Sharing out the kinetic energy in LiH₆⁸⁺ as a piece of the triangular lattice

Nuclei 1–7, of charges 1, 1, 1, 3, 1, 1, 1, are fixed in the xy plane at (0,2), (1,1), (2,0), (2,2), (2,4), (3,3) and (4,2), with x in units of 0.4 and y in units of 0.4√3. An electron in ℝ³, at distances r₁, …, r₇ from them, has H = −½Δ − 1/r₁ − 1/r₂ − 1/r₃ − 3/r₄ − 1/r₅ − 1/r₆ − 1/r₇ in atomic units. How well do fragments of fewer than 7 nuclei bound its ground energy E from below?

Bounds are rounded outwards (lower ones down, upper ones up). Gaps, and the percentages of them closed, come from the printed bounds.

The point group C₂h makes the sites within {1,7}, {2,6} and {3,5} equivalent. The distances are
site | to 1 | to 2 | to 3 | to 4 | to 5 | to 6 | to 7
1 | 0 | 0.8 | 1.6 | 0.8 | 1.6 | 1.39 | 1.6
2 | 0.8 | 0 | 0.8 | 0.8 | 2.12 | 1.6 | 1.39
3 | 1.6 | 0.8 | 0 | 1.39 | 2.77 | 2.12 | 1.6
4 | 0.8 | 0.8 | 1.39 | 0 | 1.39 | 0.8 | 0.8

If H is an average of Hamiltonians with charges on fewer sites, E is at least the average of their ground energies, since H's ground state is a trial state for each of these fragments. If each fragment's weight is shared among its images under C₂h, it's enough to match the total charges 2 on {1,7}, 2 on {2,6}, 2 on {3,5} and 3 on {4}. Single atoms do best with charge 9 each and the weights 2/9, 2/9, 2/9 and 1/3, which gives E ≥ −40.5. For more sites, a search with linear programs picks weights, and charges in steps of 0.5. Beyond pairs it skips some sets of sites, favouring the most spread out. Pairs are certified in spheroidal coordinates, larger fragments by Birman–Schwinger.

With nearest-neighbour pairs:
−½Δ − 4/r₁ − 5/r₄ (sites 0.8 apart) ≥ −17.82, weight 1/2
−½Δ − 4/r₂ − 5/r₃ (sites 0.8 apart) ≥ −17.82, weight 2/5
−½Δ − 4/r₂ − 5/r₄ (sites 0.8 apart) ≥ −17.82, weight 1/10
The charges add up: (1/2)(4) = 2 on {1,7}; (2/5)(4) + (1/10)(4) = 2 on {2,6}; (2/5)(5) = 2 on {3,5}; (1/2)(5) + (1/10)(5) = 3 on {4}. So E ≥ −(1/2)(17.82) − (2/5)(17.82) − (1/10)(17.82) ≥ −17.82.

With all pairs:
−½Δ − 4.5/r₁ − 4.5/r₄ (sites 0.8 apart) ≥ −16.92, weight 2/9
−½Δ − 4.5/r₁ − 4.5/r₇ (sites 1.6 apart) ≥ −13.04, weight 1/9
−½Δ − 4.5/r₂ − 4.5/r₆ (sites 1.6 apart) ≥ −13.04, weight 2/9
−½Δ − 4.5/r₃ − 4.5/r₄ (sites 1.39 apart) ≥ −13.58, weight 4/9
The charges add up: (2/9)(4.5) + (1/9)(9) = 2 on {1,7}; (2/9)(9) = 2 on {2,6}; (4/9)(4.5) = 2 on {3,5}; (2/9)(4.5) + (4/9)(4.5) = 3 on {4}. So E ≥ −(2/9)(16.92) − (1/9)(13.04) − (2/9)(13.04) − (4/9)(13.58) ≥ −14.15.

With triples:
−½Δ − 3/r₁ − 3/r₄ − 3/r₇ (sites 0.8, 1.6, 0.8 apart) ≥ −12.31, weight 1/3
−½Δ − 3/r₂ − 3/r₄ − 3/r₆ (sites 0.8, 1.6, 0.8 apart) ≥ −12.31, weight 1/3
−½Δ − 3/r₃ − 3/r₄ − 3/r₅ (sites 1.39, 2.77, 1.39 apart) ≥ −8.97, weight 1/3
The charges add up: (1/3)(6) = 2 on {1,7}; (1/3)(6) = 2 on {2,6}; (1/3)(6) = 2 on {3,5}; (1/3)(3) + (1/3)(3) + (1/3)(3) = 3 on {4}. So E ≥ −(1/3)(12.31) − (1/3)(12.31) − (1/3)(8.97) ≥ −11.20.

With quadruples:
−½Δ − 2/r₁ − 2/r₃ − 3/r₄ − 2/r₆ (sites 1.6, 0.8, 1.39, 1.39, 2.12, 0.8 apart) ≥ −11.04, weight 1
Its images average to H, so E ≥ −11.04.

All 7 nuclei together, with 12 Sturmian shells each, give −10.907 ≤ E ≤ −10.861 in 1.7 s. Gaps are measured from −10.861.
fragments | site sets tried | lower | gap/(−E) | previous gap closed | added time
atoms | 4 | −40.5 | 273% | – | –
nearest-neighbour pairs | 4 | −17.82 | 64% | 77% | 0.4 s
all pairs | 11 | −14.15 | 30% | 53% | 0.5 s
triples | 13 | −11.20 | 3.1% | 90% | 6.5 s
quadruples | 10 | −11.04 | 1.6% | 47% | 21 s
About 15% of the last gap is slack in the fragments' own floors, judging by uncertified energies.

By weight, the chosen pairs are 1.33 apart, against 1.36 over all 21 pairs. Searching again without one pair and its equivalents takes −14.15 to −15.32 for {3,4}, −14.27 for {1,7}, −14.27 for {2,6} and −14.15 for {1,4}. The pair bound lets each fragment choose its own state, with these uncertified moments:
state | ⟨−½Δ⟩ | ⟨1/r⟩ at 1,7 | ⟨1/r⟩ at 2,6 | ⟨1/r⟩ at 3,5 | ⟨1/r⟩ at 4
{1,4}, charges 4.5, 4.5 | 9.03 | 2.88 | – | – | 2.88
{1,7}, charges 4.5, 4.5 | 9.68 | 2.52 | – | – | –
{2,6}, charges 4.5, 4.5 | 9.68 | – | 2.52 | – | –
{3,4}, charges 4.5, 4.5 | 9.37 | – | – | 2.55 | 2.55
all 7 | 4.9 | 1.25 | 1.26 | 0.726 | 3.09
On average they pay 9.40 of kinetic energy for 23.6 of attraction, where the real state pays 4.9 for 15.8.

The nuclei repel by at least 30.82, so the −17.82 from nearest-neighbour pairs, unlike the atoms' bound, puts this geometry above −4.5, the energy of Li²⁺ and 6 distant bare nuclei.